From D towards DQG, one inequality at a time: singlet dichlorocarbene (CCl₂) with Cl1–C–Cl2 at 135°, (10e, 8o)

The model geometry, chosen for the singlet, is C2v, with these bond lengths in Å: each C–Cl 1.72. Angle: Cl1–C–Cl2 109°. From there the angle Cl1–C–Cl2 is set to 135°. H is the Coulomb Hamiltonian of 10 electrons in the 8 natural orbitals of a ¹A₁ CASSCF/cc-pVDZ solution, with 15 inner orbitals (7 a₁, 1 a₂, 1 b₁, 6 b₂) kept full. This finite model is defined by its integrals in double precision, and its lower bounds say nothing about the continuum.

Orbitals (C2v labels; main atomic weights):
1 (a₂): nonbonding π; Cl 3p 100%
2 (b₁): π(C–Cl); Cl 3p 81%, C 2p 19%
3 (a₁): σ(C–Cl); Cl 3p 51%, C 2s 41%
4 (b₂): σ(C–Cl); Cl 3p 65%, C 2p 33%
5 (a₁): on C; C 2p 56%, C 2s 31%
6 (b₁): π*(C–Cl); C 2p 80%, Cl 3p 19%
7 (a₁): σ*(C–Cl); Cl 3p 40%, C 2p 32%
8 (b₂): σ*(C–Cl); C 2p 54%, Cl 3p 32%

The determinant Φ with occupations |22222000⟩ lies at −956.7289 hartree. E is H's lowest singlet eigenvalue, in millihartree (mEh) from there, and −E will be called the correlation energy. Starting from the D lower bound, how much does each short violated inequality of type Q or G buy?

Energy bounds are rounded outwards (lower ones down, upper ones up). The gaps and percentages that follow come from the printed numbers.

⟨H⟩ is linear in the one- and two-electron density matrices (the moments), so its minimum under conditions that every state obeys is a lower bound, here certified in interval arithmetic. The minimizing moments are called the optimum. With annihilators a, occupations n = a†a and their total N, ⟨B†B⟩ ≥ 0 for any linear combination B of monomials aa (D), a†a† (Q) or a†a (G). The moments are spin-invariant, and obey the sum rules ⟨X(N − 10)⟩ = ⟨XS_z⟩ = 0 for X = 1 or a†a.

Full CI (318 ¹A₁ functions) gives a state Ψ with the leading weights |22222000⟩ 0.913, |22220200⟩ 0.032, |22112011⟩ 0.0056, |21212101⟩ 0.0053, |22211011⟩ 0.0039, |21221110⟩ 0.0039 and occupations 1.990, 1.981, 1.971, 1.969, 1.910, 0.102, 0.044, 0.032. Ψ proves E ≤ −84.57 and is numerically exact, so a lower bound's gap to that is its own slack. D gives E ≥ −6176.8, a gap of 7204% of the correlation energy, and DQG gives E ≥ −94.14 (11%, in 0.2 s). Each step below finds a few monomials that expose a violation in the last optimum, imposes the condition on all their combinations (a small block of its matrix), and minimizes again. Progress is given as a share of the way from D to DQG. Moments are uncertified, and those of the D optimum include the occupations 0.010, 0.008, 4.472, 4.834, 0.085, 0.004, 0.433, 0.154.

Step 1. The optimum violates G on orbitals 3, 4 [σ(C–Cl)]. Take B₁ = a†₃↑a₄↓ and B₂ = a†₄↑a₃↓.
rounded mean of | Ψ | D
B₁†B₁ = (1−n₃↑)n₄↓ = n₄↓ − n₃↑n₄↓ | 0.011 | −1.997
B₂†B₂ = n₃↓(1−n₄↑) = n₃↓ − n₃↓n₄↑ | 0.013 | −2.178
B₁†B₂ = a†₄↓a₃↑a†₄↑a₃↓ = −a†₄↑a†₄↓a₃↓a₃↑ | −0.004 | 6.560
The last column's −2.178 for B₂ is already impossible, and the cross term makes it worse. For B = B₁ − B₂, ⟨B†B⟩ = −1.997 − 2.178 − 2×6.560 = −17.295, against 0.032 in Ψ. Then E ≥ −5554.9, up by 621.9, and 10% of the way.

Step 2. The optimum violates G on orbitals 1 [nonbonding π], 2 [π(C–Cl)] and 3, 4 [σ(C–Cl)]. Take B₁ = a†₄↑a₁↓ and B₂ = a†₃↑a₂↓.
rounded mean of | Ψ | after step 1
B₁†B₁ = n₁↓(1−n₄↑) = n₁↓ − n₁↓n₄↑ | 0.014 | −0.952
B₂†B₂ = n₂↓(1−n₃↑) = n₂↓ − n₂↓n₃↑ | 0.013 | −1.042
B₁†B₂ = a†₁↓a₄↑a†₃↑a₂↓ = −a†₁↓a†₃↑a₄↑a₂↓ | 0.001 | −3.100
The last column's −1.042 for B₂ is already impossible, and the cross term makes it worse. For B = B₁ + B₂, ⟨B†B⟩ = −0.952 − 1.042 − 2×3.100 = −8.194, against 0.029 in Ψ. Then E ≥ −4403.8, up by 1151.1, and 29% of the way.

Step 3. The optimum violates G on orbitals 1 [nonbonding π] and 2 [π(C–Cl)]. Take B₁ = a†₁↑a₂↑ and B₂ = a†₂↓a₁↓.
rounded mean of | Ψ | after step 2
B₁†B₁ = (1−n₁↑)n₂↑ = n₂↑ − n₁↑n₂↑ | 0.005 | −0.996
B₂†B₂ = n₁↓(1−n₂↓) = n₁↓ − n₁↓n₂↓ | 0.010 | −1.036
B₁†B₂ = a†₂↑a₁↑a†₂↓a₁↓ = a†₂↑a†₂↓a₁↓a₁↑ | 0.002 | −2.784
The last column's −1.036 for B₂ is already impossible, and the cross term makes it worse. For B = B₁ + B₂, ⟨B†B⟩ = −0.996 − 1.036 − 2×2.784 = −7.600, against 0.019 in Ψ. Then E ≥ −4310.9, up by 92.9, and 31% of the way.

Step 4. The optimum violates G on orbital 4 [σ(C–Cl)]. For B = a†₄↑a₄↓, B†B = (1−n₄↑)n₄↓ = n₄↓ − n₄↑n₄↓ has the mean 0.010 in Ψ, but −1.545 in that optimum. Then E ≥ −4271.2, up by 39.7, and 31% of the way.

Step 5. The optimum violates G on orbitals 3, 4 [σ(C–Cl)], 5 [on C] and 8 [σ*(C–Cl)]. Take B₁ = a†₅↑a₈↑ and B₂ = a†₄↑a₃↑.
rounded mean of | Ψ | after step 4
B₁†B₁ = (1−n₅↑)n₈↑ = n₈↑ − n₅↑n₈↑ | 0.004 | 0.615
B₂†B₂ = n₃↑(1−n₄↑) = n₃↑ − n₃↑n₄↑ | 0.015 | −0.554
B₁†B₂ = a†₈↑a₅↑a†₄↑a₃↑ = a†₄↑a†₈↑a₅↑a₃↑ | 0.000 | −1.923
The last column's −0.554 for B₂ is already impossible, and the cross term makes it worse. For B = B₁ + B₂, ⟨B†B⟩ = 0.615 − 0.554 − 2×1.923 = −3.785, against 0.019 in Ψ. Then E ≥ −4222.4, up by 48.8, and 32% of the way.

Step 6. The optimum violates G on orbitals 1 [nonbonding π] and 3 [σ(C–Cl)]. For B = a†₃↑a₁↑, B†B = n₁↑(1−n₃↑) = n₁↑ − n₁↑n₃↑ has the mean 0.014 in Ψ, but −2.509 in that optimum. Then E ≥ −4131.6, up by 90.8, and 34% of the way.

Step 7. The optimum violates G on orbitals 1 [nonbonding π], 2 [π(C–Cl)] and 3, 4 [σ(C–Cl)]. Take B₁ = a†₄↑a₂↑ and B₂ = a†₃↑a₁↑.
rounded mean of | Ψ | after step 6
B₁†B₁ = n₂↑(1−n₄↑) = n₂↑ − n₂↑n₄↑ | 0.014 | 0.350
B₂†B₂ = n₁↑(1−n₃↑) = n₁↑ − n₁↑n₃↑ | 0.014 | 0.000
B₁†B₂ = a†₂↑a₄↑a†₃↑a₁↑ = −a†₂↑a†₃↑a₄↑a₁↑ | 0.001 | −1.642
In the last column B₂ has a mean square of about zero, which by Cauchy–Schwarz leaves no room for such a cross term. For B = B₁ + B₂, ⟨B†B⟩ = 0.350 + 0.000 − 2×1.642 = −2.934, against 0.030 in Ψ. Then E ≥ −3885.8, up by 245.8, and 38% of the way.

Step 8. The optimum violates G on orbitals 1 [nonbonding π], 2 [π(C–Cl)], 3 [σ(C–Cl)] and 8 [σ*(C–Cl)]. Take B₁ = a†₂↑a₃↓ and B₂ = a†₁↑a₈↓.
rounded mean of | Ψ | after step 7
B₁†B₁ = (1−n₂↑)n₃↓ = n₃↓ − n₂↑n₃↓ | 0.008 | 0.257
B₂†B₂ = (1−n₁↑)n₈↓ = n₈↓ − n₁↑n₈↓ | 0.001 | −0.251
B₁†B₂ = a†₃↓a₂↑a†₁↑a₈↓ = −a†₁↑a†₃↓a₈↓a₂↑ | 0.000 | 1.657
The last column's −0.251 for B₂ is already impossible, and the cross term makes it worse. For B = B₁ − B₂, ⟨B†B⟩ = 0.257 − 0.251 − 2×1.657 = −3.308, against 0.009 in Ψ. Then E ≥ −3776.9, up by 108.9, and 39% of the way.

Step 9. The optimum violates G on orbitals 3, 4 [σ(C–Cl)] and 7, 8 [σ*(C–Cl)]. Take B₁ = a†₄↑a₈↓ and B₂ = a†₃↑a₇↓.
rounded mean of | Ψ | after step 8
B₁†B₁ = (1−n₄↑)n₈↓ = n₈↓ − n₄↑n₈↓ | 0.005 | 0.252
B₂†B₂ = (1−n₃↑)n₇↓ = n₇↓ − n₃↑n₇↓ | 0.007 | −0.112
B₁†B₂ = a†₈↓a₄↑a†₃↑a₇↓ = −a†₃↑a†₈↓a₇↓a₄↑ | −0.005 | −1.396
The last column's −0.112 for B₂ is already impossible, and the cross term makes it worse. For B = B₁ + B₂, ⟨B†B⟩ = 0.252 − 0.112 − 2×1.396 = −2.652, against 0.002 in Ψ. Then E ≥ −3689.3, up by 87.6, and 41% of the way.

Step 10. The optimum violates G on orbitals 1 [nonbonding π], 5 [on C] and 7 [σ*(C–Cl)]. Take B₁ = a†₇↑a₁↓ and B₂ = a†₅↑a₁↓.
rounded mean of | Ψ | after step 9
B₁†B₁ = n₁↓(1−n₇↑) = n₁↓ − n₁↓n₇↑ | 0.974 | −0.245
B₂†B₂ = n₁↓(1−n₅↑) = n₁↓ − n₁↓n₅↑ | 0.044 | −0.279
B₁†B₂ = −n₁↓a†₅↑a₇↑ | 0.000 | 1.189
The last column's −0.279 for B₂ is already impossible, and the cross term makes it worse. For B = B₁ − B₂, ⟨B†B⟩ = −0.245 − 0.279 − 2×1.189 = −2.902, against 1.018 in Ψ. Then E ≥ −3613.3, up by 76.0, and 42% of the way.

Some later steps, taken in the same way:
step | type | the block's lowest eigenvalue | E ≥ | of the way | gap over −E
15 | G | −1.0 | −3439.9 | 45% | 3968%
20 | G | −0.74 | −3309.7 | 47% | 3814%
30 | G | −0.51 | −3120.5 | 50% | 3590%
40 | G | −0.43 | −2927.4 | 53% | 3362%

At step 10, withdrawing the block of step 1, 2, 3, 4, 5, 6, 7, 8, 9 or 10 would cost 141.2, 752.5, 625.6, 9.5, 240.2, under 0.1, 466.8, 251.1, 151.2 or 76.0 mEh. After step 40, the whole matrices still have an eigenvalue of −0.72 in Q and −4.1 in G.